Frustrating spins 5/2 on a 6-site fragment of the square lattice

All 6 sites have spin s = 5/2. H = Σ J Sᵢ·Sⱼ over 6 bonds:
J = 1 on 1–2, 3–4
J = −1 on 2–3, 2–5, 3–6
J = x on 5–6
As x rises from 0, bound the first point x* at which the ground state's total spin changes.

Bounds are rounded outwards (lower ones down, upper ones up), and the intercepts and slopes of the states' lines are rounded up. Percentages come from the printed bounds.

Write H = A + xB. For x ≤ 0, Lieb–Mattis applies to the sublattices {1,4} and {2,3,5,6}, of spins 2×5/2 = 5 and 4×5/2 = 10, so S = 5. Let E be the lowest energy with S = 5, and F that of the other 15 sectors. Certified diagonalization (0.5 s) gives, at x = 0:
S | multiplets | energy ≥ | slope ⟨B⟩ ≤
1 | 315 | −27.359 | −6.834
2 | 475 | −28.914 | −4.938
3 | 575 | −30.446 | −2.147
4 | 609 | −31.947 | 1.545
5 | 581 | −33.417 | 6.147
6 | 505 | −32.111 | 6.170
7 | 405 | −30.552 | 6.187
8 | 300 | −28.715 | 6.201
The 8 sectors left out have energy ≥ −26.577.

Split B into solvable pieces:
  S₅·S₆ ≥ −(5/2)×(5/2 + 1) = −8.75
So B ≥ −8.75. By Weyl, F ≥ −32.111 − 8.75x while E's state at x = 0 gives E ≤ −33.416 + 6.147x, so x* ≥ 1.305/14.897 ≥ 0.0876.

E and F are concave, so they lie above their chords and below their states' lines ⟨A⟩ + x⟨B⟩. The spin holds while one of E's lines is under F's chords, and has changed once one of F's lines is under E's chords. A coarse scan first finds the spin changed at x = 0.5, so start there.
x = 0.5: E ≥ −30.44 with line −33.145 + 5.412x, and F ≥ −31.648 (S = 3) with line −30.302 − 2.689x.
  −33.416 + 6.147x minus F's chord is −1.305 at 0 and 1.3055 at 0.5, so x* ≥ 0.5×1.305/2.6105 ≥ 0.24.
  −30.302 − 2.689x minus E's chord is 3.115 at 0 and −1.2065 at 0.5, so x* ≤ 0.5×3.115/4.3215 ≤ 0.37.
x = 0.3: E ≥ −31.593 with line −33.384 + 5.972x, and F ≥ −31.524 (S = 4) with line −31.899 + 1.255x.
  [0, 0.3] is safe: at worst, at 0.3, −31.592 < −31.524.
  −33.384 + 5.972x minus F's chord is −0.0684 at 0.3 and 1.25 at 0.5, so x* ≥ 0.3 + 0.2×0.0684/1.3184 ≥ 0.3103.
  −31.899 + 1.255x minus E's chord is 0.0705 at 0.3 and −0.8315 at 0.5, so x* ≤ 0.3 + 0.2×0.0705/0.902 ≤ 0.3157.
x = 0.318: E ≥ −31.4854 with line −33.377 + 5.9488x, and F ≥ −31.5011 (S = 4) with line −31.8922 + 1.2303x.
  −33.377 + 5.9488x minus F's chord is −0.06836 at 0.3 and 0.0158184 at 0.318, so x* ≥ 0.3 + 0.018×0.06836/0.0841784 ≥ 0.3146.
  −31.8922 + 1.2303x minus E's chord is 0.06989 at 0.3 and −0.0155646 at 0.318, so x* ≤ 0.3 + 0.018×0.06989/0.0854546 ≤ 0.3148.

So 0.3146 ≤ x* ≤ 0.3148. The width is 0.064% of the lower end, and Weyl's bound reached 28% of that end. To first order in x, S = 4 would cross at (−31.947 + 33.417)/(6.147 − 1.545) ≈ 0.319. Classical spins start to cant near 0.333. Further diagonalization finds a ground state with S = 4 at x = 0.316; S = 3 at x = 0.5; S = 1 at x = 1 and 1.5; S = 0 at x = 2, 3, 5 and 10.